Moment hierarchy for the spin-1/2 Heisenberg model on a 1/8-depleted square lattice, J = (1, 1)

Spins 1/2 sit on an infinite square lattice with 1/8 of its sites removed. Its 2D cell has seven sites (A1, A2, B, C1 to C4), and C4(1,0) is C4 shifted by (1,0) cells. Each cell's twelve bonds form two symmetry classes:
class 1, J₁ = 1: A1–C1, A1–C2, A1–C3, A1–C4(1,0), A2–C1, A2–C2(0,−1), A2–C3(−1,−1), A2–C4 (making a connected net)
class 2, J₂ = 1: B–C1, B–C2, B–C3(−1,0), B–C4 (making four-arm stars)
H = Σ J Sᵢ·Sⱼ counts each bond once, with ħ = 1. Bound the ground-state energy per site, e.

Bounds and proved ranges are rounded outwards (lower ends down, upper ends up). Gaps and percentages come from the printed numbers.

Let c₁, c₂ be the means of ⟨S·S⟩ over each class. Then e = (8/7)c₁ + (4/7)c₂. Squares give a first bound. Their four-spin terms cancel by S×S = iS, and an unbonded pair is given its extreme S·S.
Let S be A1's spin, and L₁ the sum over C1, C2, C3, C4(1,0). For U = −3S − 0.5 L₁ + iS×L₁ and V = 1.5 + S·L₁,
  0 ≤ U†·U + V² = 9 + 10S·L₁ + L₁².
On average S·L₁ = 4c₁ and L₁² ≤ 6, so 40c₁ ≥ −15.
Let S be B's spin, and L₂ the sum over C1, C2, C3(−1,0), C4. For U = −3S − 0.5 L₂ + iS×L₂ and V = 1.5 + S·L₂,
  0 ≤ U†·U + V² = 9 + 10S·L₂ + L₂².
On average S·L₂ = 4c₂ and L₂² ≤ 6, so 40c₂ ≥ −15.
Multiplying by 1/35 and 1/70 and adding gives e ≥ −0.6429.

Any state bounds e from above. These repeat a unit along the given cell vectors, perhaps with commuting or disjoint gates on top, so that interval arithmetic can evaluate them on the infinite lattice.
optimized unit | repeated by | e ≤
seven unentangled spins | (1,0) (0,1) | −0.4285
seven spins with 12 commuting gates exp(−iθSᶻSᶻ), one a bond, in local axes | (1,0) (0,1) | −0.5672
one 14-site cluster | (1,0) (0,2) | −0.5535
one 14-site cluster joined by two 4-site gates | (1,1) (1,−1) | −0.5908

The matrix ⟨P†Q⟩ over any list of operators is positive semidefinite in every state. A ground state averaged over symmetries keeps its energy, so entries can be equated under translations and 8 point operations, and many vanish or coincide by spin symmetries and time reversal. Optimizing over the remaining entries, or moments, is a semidefinite program, whose dual certificate is verified in interval arithmetic. Lists are centred on A1, B and C1, with 1 included, and reach is the sum of an operator's sites' distances from the centre, in bonds. For example, with A1, C1, C2 as sites 0 to 2, the matrix's real part, summed over components, includes
P \ Q | S₀ | S₁ | S₂ | iS₀×S₁ | iS₀×S₂
S₀ | 3/4 | c₁ | c₁ | −c₁ | −c₁
S₁ | c₁ | 3/4 | ⟨S₁·S₂⟩ | c₁ | 0
S₂ | c₁ | ⟨S₁·S₂⟩ | 3/4 | 0 | c₁
iS₀×S₁ | −c₁ | c₁ | 0 | 3/8 − (1/2)c₁ | (1/2)⟨S₁·S₂⟩
iS₀×S₂ | −c₁ | 0 | c₁ | (1/2)⟨S₁·S₂⟩ | 3/8 − (1/2)c₁

rung | operators added (how many at each centre) | moments | e ≥ | relative gap to −0.5908 | uncertified c₁, c₂ | seconds
1 | Sᵢ to reach 1 (5+5+4) | 8 | −1.2858 | 118% | −0.75, −0.75 | <0.1
2 | Sᵢ to reach 5 (55+49+49) | 112 | −1.2858 | 118% | −0.75, −0.75 | <0.1
3 | Sᵢ·Sⱼ on bonds to reach 7 (48+36+44) | 249 | −0.8572 | 45% | −0.50, −0.50 | 0.1
4 | Sᵢ×Sⱼ on bonds to reach 5 (28+20+24) | 390 | −0.6339 | 7.3% | −0.37, −0.37 | 0.4
5 | rank-2 SᵢSⱼ on bonds to reach 5 (28+20+24) | 390 | −0.6339 | 7.3% | −0.37, −0.37 | 0.4
6 | products of spins two steps apart to reach 2 (36+30+30) | 748 | −0.6190 | 4.8% | −0.36, −0.36 | 0.9
7 | three-spin products to reach 3 (56+56+48) | 1316 | −0.6126 | 3.7% | −0.36, −0.36 | 3
8 | Sᵢ·Sⱼ on bonds to reach 9 (76+68+69); Sᵢ×Sⱼ on bonds to reach 9 (76+68+69); rank-2 SᵢSⱼ on bonds to reach 9 (76+68+69); products of spins two steps apart to reach 6 (198+138+177); three-spin products to reach 5 (80+88+92) | 4450 | −0.6080 | 2.9% | −0.35, −0.36 | 49
Rank 2 is the symmetric traceless part of the tensor product, and pairs two steps apart get all three products. Three-spin products live on connected triples, as Sᵢ(Sⱼ·Sₖ) and Sᵢ·(Sⱼ×Sₖ). The levels of a three-arm star require 2c₁ + c₂ ≥ −1.25, but rungs 1, 2 and 3 have −2.25, −2.25 and −1.50. Rung 4 has −1.11.

Starting from rung 7's −0.6126, each group of operators is either dropped or extended by one shell, and the extensions' gains were used to choose rung 8:
operators | e ≥ if dropped | next reach (how many) | moments | e ≥ if extended
Sᵢ | −0.6183 | 6 (73+65+73) | 1629 | −0.6125
Sᵢ·Sⱼ on bonds | −0.6127 | 9 (76+68+69) | 1495 | −0.6125
Sᵢ×Sⱼ on bonds | −0.6211 | 7 (48+36+44) | 1595 | −0.6104
rank-2 SᵢSⱼ on bonds | −0.6126 | 7 (48+36+44) | 1595 | −0.6126
products of spins two steps apart | −0.6143 | 4 (96+90+87) | 1865 | −0.6114
three-spin products | −0.6190 | 4 (64+72+56) | 1464 | −0.6124
Dropping Sᵢ×Sⱼ on bonds costs most, 0.0085 or 39% of that rung's gap. Of the extensions that were run, that of Sᵢ×Sⱼ on bonds gains most, 0.0022 or 10% of that rung's gap. Adding Sᵢ·Sⱼ on bonds gained 0.4286 at first, but only 0.0001 of that is lost by dropping them now.

Rung 8 raises the −0.6429 worked out above to −0.6080, with a separate certificate that isn't printed. So −0.6080 ≤ e ≤ −0.5908, which is 0.1623 to 0.1795 below the unentangled state's −0.4285. Quantum Monte Carlo on 1008 sites at temperature 1/40 gives an uncertified −0.5958 ± 0.0001, 71% of the way from the lower bound to the upper. Minimizing and maximizing a mean under rung 7 and e ≤ −0.5908 bounds it too.
symmetry-averaged mean | rung 8, uncertified | best trial state | proved range
c₁ | −0.352 | −0.341 | −0.362 to −0.330
c₂ | −0.360 | −0.353 | −0.374 to −0.310
S·S on A1–B (2 steps) | 0.196 | not run | 0.121 to 0.236
S·S on A1–A2 (2 steps) | 0.169 | not run | 0.061 to 0.232
S·S on A1–C4 (3 steps) | −0.176 | not run | −0.280 to −0.045
S·S on A1–C1(0,1) (3 steps) | −0.160 | not run | −0.282 to 0.040
S·S on A1–A1(1,0) (4 steps) | 0.150 | not run | not run

At other values of J₂, rung 7 and a state with commuting gates, its repeating unit and angles chosen afresh for each row, give these bounds, beside the rung's uncertified means:
J₂ | e ≥ | e ≤ | relative gap | c₁ | c₂ | S·S on A1–B
0.25 | −0.4602 | −0.4325 | 6.4% | −0.36 | −0.34 | 0.21
0.5 | −0.5102 | −0.4751 | 7.4% | −0.36 | −0.35 | 0.21
0.75 | −0.5612 | −0.5204 | 7.8% | −0.36 | −0.36 | 0.20
1.25 | −0.6643 | −0.6148 | 8.1% | −0.35 | −0.36 | 0.20
1.5 | −0.7163 | −0.6632 | 8.0% | −0.35 | −0.36 | 0.20
2 | −0.8206 | −0.7613 | 7.8% | −0.35 | −0.37 | 0.20